Low levels of a cored logarithmic potential, bounded by tangent power laws

In the continuum in three dimensions, H = −∇² + V(r) (ħ = 1, mass ½), with V(r) = 50 ln(1 + r²). A level (n,ℓ) has n radial nodes and angular momentum ℓ. Bound (0,0), (0,1), (1,0), (0,2), (1,1), (0,4), (2,1), (1,3) and (3,0), with errors relative to each level's kinetic energy.

Bounds are rounded outwards (lower ones down, upper ones up). Errors and gaps come from the printed numbers.

Here V′ = 100r/(1 + r²) is positive, and V″ = −100(1 + r)(r − 1)/(1 + r²)². If V is a convex function of h(r), each tangent c + a h lies below V and bounds every level from below, by min–max. Concavity gives upper bounds. Any contact radius t is valid. The tables round the best t, and give the tangent's a and c, the level in the potential a h, and the bound that results. Errors are measured from the middle of the node count's intervals, in the last table.

For h = −1/r, rV″ + 2V′ = 100r(3 + r²)/(1 + r²)² is positive, so V is convex in h. Then a = 100t³/(1 + t²) and c = 50(ln(1 + t²) + 2t²/(1 + t²)). The Coulomb levels give E ≥ c − 0.25a²/N², with N = n + ℓ + 1. This is best where t³V′ = 100t⁴/(1 + t²) equals 2N².
level | N | t | a | c | level of a h | lower | error
(0,0) | 1 | 0.39 | 5.14877 | 20.281 | −6.627 | 13.65 | 65%
(0,1) | 2 | 0.57 | 13.978 | 38.59 | −12.21 | 26.3 | 37%
(1,0) | 2 | 0.57 | 13.978 | 38.59 | −12.21 | 26.3 | 88%
(0,2) | 3 | 0.72 | 24.58 | 55.02 | −16.78 | 38.2 | 25%
(1,1) | 3 | 0.72 | 24.58 | 55.02 | −16.78 | 38.2 | 64%
(0,4) | 5 | 1 | 50.00 | 84.66 | −25.00 | 59.6 | 14%
(2,1) | 4 | 0.86 | 36.563 | 70.20 | −20.89 | 49.3 | 76%
(1,3) | 5 | 1 | 50.00 | 84.66 | −25.00 | 59.6 | 40%
(3,0) | 4 | 0.86 | 36.563 | 70.20 | −20.89 | 49.3 | 97%

For h = r², rV″ − V′ = −200r³/(1 + r²)² is negative, so V is concave in h. Then a = 50/(1 + t²) and c = 50(ln(1 + t²) − t²/(1 + t²)). The oscillator gives E ≤ c + M√a, with M = 4n + 2ℓ + 3. This is best where t³V′ = 100t⁴/(1 + t²) equals 0.5M².
level | M | t | a | c | level of a h | upper | error
(0,0) | 3 | 0.49 | 40.319 | 1.079 | 19.049 | 20.13 | 6.4%
(0,1) | 5 | 0.65 | 35.149 | 2.770 | 29.643 | 32.42 | 6.1%
(1,0) | 7 | 0.8 | 30.49 | 5.22 | 38.65 | 43.9 | 12%
(0,2) | 7 | 0.8 | 30.49 | 5.22 | 38.65 | 43.9 | 5.9%
(1,1) | 9 | 0.93 | 26.81 | 7.97 | 46.60 | 54.6 | 13%
(0,4) | 11 | 1.07 | 23.31 | 11.47 | 53.11 | 64.6 | 5.3%
(2,1) | 13 | 1.2 | 20.49 | 15.09 | 58.85 | 74.0 | 18%
(1,3) | 13 | 1.2 | 20.49 | 15.09 | 58.85 | 74.0 | 13%
(3,0) | 15 | 1.33 | 18.058 | 18.98 | 63.74 | 82.8 | 22%

For h = ln r, rV″ + V′ = 200r/(1 + r²)² is positive, so V is convex in h. Then a = 100t²/(1 + t²) and c = 50(ln(1 + t²) − 2t² ln(t)/(1 + t²)). By scaling, E ≥ c + a[ε − ½ ln a], where ε is a node-count bound for −∇² + ln r.
level | ε | t | a | c | level of a h | lower | error
(0,0) | 1.0443 | 0.43 | 15.605 | 21.653 | −5.142 | 16.51 | 34%
(0,1) | 1.6411 | 0.6 | 26.47 | 28.90 | 0.08 | 28.9 | 19%
(1,0) | 1.8474 | 0.68 | 31.62 | 31.20 | 3.81 | 35.0 | 38%
(0,2) | 2.0133 | 0.75 | 36.00 | 32.67 | 7.98 | 40.6 | 12%
(1,1) | 2.1509 | 0.82 | 40.21 | 33.69 | 12.22 | 45.9 | 28%
(0,4) | 2.4971 | 1.03 | 51.48 | 34.64 | 27.10 | 61.7 | 6.0%
(2,1) | 2.4909 | 1.02 | 50.99 | 34.65 | 26.77 | 61.4 | 30%
(1,3) | 2.5797 | 1.09 | 54.30 | 34.472 | 31.626 | 66.0 | 16%
(3,0) | 2.5957 | 1.1 | 54.75 | 34.43 | 32.54 | 66.9 | 35%

A validated node count gives the true levels. They are shown with the gap between the best bounds above, the uncertified kinetic energy and mean radius, and the local power 1 + rV″/V′ there:
level | E between | envelope gap | ⟨T⟩ | ⟨r⟩ | power
(0,0) | 19.550 and 19.551 | 40% | 9.03 | 0.458 | 1.65
(0,1) | 31.557 and 31.558 | 25% | 14.1 | 0.631 | 1.43
(1,0) | 41.80 and 41.81 | 50% | 17.7 | 0.755 | 1.27
(0,2) | 42.80 and 42.81 | 18% | 18.6 | 0.783 | 1.24
(1,1) | 51.85 and 51.86 | 41% | 21.3 | 0.901 | 1.10
(0,4) | 63.24 and 63.25 | 11% | 25.7 | 1.06 | 0.94
(2,1) | 69.16 and 69.17 | 48% | 26.3 | 1.16 | 0.85
(1,3) | 70.40 and 70.41 | 29% | 27.2 | 1.18 | 0.84
(3,0) | 76.70 and 76.71 | 56% | 28.2 | 1.28 | 0.76

Of the eight steps between these levels in order of energy, the envelopes prove (0,0) < (0,1), (0,1) < (1,0), (0,2) < (1,1) and (1,1) < (0,4). Convexity in −1/r itself (Baumgartner–Grosse–Martin) puts (1,0) above (0,1), (1,1) above (0,2), (1,3) above (0,4) and (3,0) above (2,1), in fact by 10, 9.1, 7.2 and 7.5. Concavity in r² puts (1,0) below (0,2) and (2,1) below (1,3), in fact by 1.0 and 1.2.